Temple and Schur bounds for Ni₄ as a cubane

All 4 sites are Ni²⁺ (s = 1). H = Σ J Sᵢ·Sⱼ over 6 bonds (model values, cm⁻¹):
J = 20 on 1–2, 1–3, 1–4, 3–4
J = 16 on 2–3
J = 15 on 2–4
Bound E(S), the lowest energy of total spin S, and find the ground state's spin.

Bounds are rounded outwards (lower ones down, upper ones up), and the squared elements w and the terms of Schur's sum are rounded up. Errors and differences come from the printed numbers.

With S(…) summing spins, H is H₀ = 20 S₃·S₄ + 15 S₂·S(3,4) + 20 S₁·S(2,3,4) plus V = S₂·S₃. If S(3,4) and S(2,3,4) have spins a and b, H₀ has Kambe's levels ε = 2.5 a(a+1) − 2.5 b(b+1) + 10 S(S+1) − 75. Also S₂·S₃ ≥ −1×(1 + 1) = −2.

By Weyl, a sector's nth level is at least its nth ε − 2; ρ is this bound for n = 2. Its first Kambe state has ⟨H⟩ = η ≥ E, where each bond of V adds J × projection factors × the dot product of the groups it joins. V's squared elements w to other states follow from 6j symbols, and only nonzero ones are listed. Temple gives E ≥ η − Σw/(ρ − η) if η < ρ. The Schur complement gives E ≥ L if L < ρ and Σ w/(ε − 2 − L) ≤ η − L.

S = 0, 3 multiplets: (a, b) = (0, 1) at ε = −80, (1, 1) at −75, (2, 1) at −65.
  η = −80 + 0 = −80, and ρ = −77.
  To (1, 1) at −75: w < 1.33334
  Temple: E ≥ −80 − 1.33334/3 ≥ −80.445.
  Schur: L = −80.393 works, as 1.33334/3.393 ≤ 0.392968 ≤ 0.393.

S = 1, 6 multiplets: (a, b) = (1, 2) at ε = −65, (0, 1) at −60, (1, 1) at −55, (2, 2) at −55, …
  η = −65 + 1×(1/2) = −64.5, and ρ = −62.
  To (2, 2) at −55: w = 3/4 = 0.75
  Temple: E ≥ −64.5 − 0.75/2.5 ≥ −64.800.
  Schur: L = −64.599 works, as 0.75/7.599 ≤ 0.0987 ≤ 0.099.

Diagonalization certifies −80.28068 ≤ E(0) ≤ −80.28067. Errors from that upper end, relative to η − E ≈ −80 + 80.28067 = 0.28067, with Schur and Ritz keeping the lowest Kambe states exactly:
  Weyl: ≥ −82 (613%)
  Temple: ≥ −80.445 (59%)
  1 state: ≥ −80.393 (40%), ≤ −80 (100%)
  2 states: ≥ −80.28074 (0.025%), ≤ −80.2789 (0.63%)
With the true second level, about −75.26589, in place of ρ, Temple's formula would give −80 − 1.33334/4.73411 ≈ −80.28165, an error of 0.35%.

For other spins Weyl gives E(2) ≥ −32 from (2, 3), E(3) ≥ 28 from (2, 3), E(4) ≥ 108 from (2, 3). So S = 0 is lowest, by between −64.599 + 80.28067 = 15.68167 and −64.5 + 80.28068 = 15.78068 cm⁻¹.